Two strictly correlated electrons in a triple dot

In the continuous plane, the density ρ is a sum of normalized Gaussians ∝ exp(−a|r − R|²) with centres R on the z axis: weight 0.5 with a = 1 at z = 0, weight 1 with a = 1 at z = 2 and weight 0.5 with a = 4 at z = 4. At distance d the two electrons repel with 1/d. V is the least mean repulsion of any plan, a joint distribution of their positions with density ρ.

Bounds on V are rounded outwards (lower ones down, upper ones up). Percentages come from the printed numbers.

Let s be the distance from the z axis. Each electron has ⟨z⟩ = 2, a variance of 2.406 in z, and ⟨s²⟩ = 0.4063. The mean d² is at most about 4(2.406 + 0.4063), which would need a fixed centre of mass. As 1/d is falling and convex in d², V ≥ 0.298, which misses by 14% of V (in percentages, the best upper bound below stands for V). Independent electrons would repel by 0.866 (uncertified).

Putting them on opposite sides of the axis keeps ρ and maximizes d² = (z − z′)² + (s + s′)², which leaves a transport problem in the half-plane of (z, s). On a mesh, a plan that pairs cells gives an upper bound. A bilinear Kantorovich potential with u(r) + u(r′) ≤ 1/d everywhere gives V ≥ ∫ρu. Both allow for the curvature of 1/d, at most 2/d³, inside the cells, and for the density beyond the mesh.
cells | V ≥ | V ≤ | gap/V | time
18×6 | 0.3201 | 0.3495 | 8.5% | 0.1 s
30×10 | 0.3392 | 0.3463 | 2.1% | 0.3 s
48×16 | 0.34324 | 0.34526 | 0.59% | 1 s
72×24 | 0.34414 | 0.34495 | 0.23% | 14 s
108×36 | 0.34445 | 0.34482 | 0.11% | 110 s

Moving the dots, with their shapes fixed (72×24 cells):
centres | V ≥ | V ≤
0, 0.5, 1 | 0.5947 | 0.5971
0, 1, 2 | 0.4913 | 0.4929
0, 3, 6 | 0.2623 | 0.2630

The rest is uncertified, from the finest mesh. For an electron at a given z, the table has the density per unit length, the mean number to its left, its partner's mean position and distance, u on and off the axis, and half the Hartree potential on the axis, which an independent partner would give. Only the potentials' slopes are comparable.
z | per length | number to the left | partner's z | distance | u, s = 0 | u, s = 0.5 | ½v_H
−1 | 0.10 | 0.04 | 2.2 | 3.3 | 0.001 | −0.004 | 0.51
−0.5 | 0.22 | 0.12 | 2.4 | 3.1 | 0.052 | 0.045 | 0.66
0 | 0.29 | 0.25 | 2.8 | 3.1 | 0.105 | 0.098 | 0.78
0.5 | 0.28 | 0.40 | 3.4 | 3.1 | 0.152 | 0.146 | 0.85
1 | 0.31 | 0.54 | 3.6 | 2.9 | 0.204 | 0.197 | 0.94
1.5 | 0.47 | 0.73 | 3.8 | 2.7 | 0.266 | 0.255 | 1.08
2 | 0.57 | 1.00 | 1.1 | 3.1 | 0.328 | 0.313 | 1.15
2.5 | 0.44 | 1.26 | 0.2 | 2.9 | 0.281 | 0.269 | 1.06
3 | 0.22 | 1.42 | 0.4 | 2.9 | 0.228 | 0.218 | 0.93
3.5 | 0.27 | 1.52 | 0.5 | 3.1 | 0.179 | 0.169 | 1.03
4 | 0.57 | 1.75 | 1.3 | 2.9 | 0.129 | 0.115 | 1.22
4.5 | 0.21 | 1.96 | 1.8 | 2.7 | 0.063 | 0.052 | 0.84

The plan has a correlation coefficient of −0.48 along the axis and −0.85 across it. Its mean d² is 8.614, against the limit of 11.2, and d has mean 2.923 and spread 0.26. With 1.42 electrons below z = 3, both lie on one side of it with probability 0.42; the least possible is 0.42, and independence gives 0.59.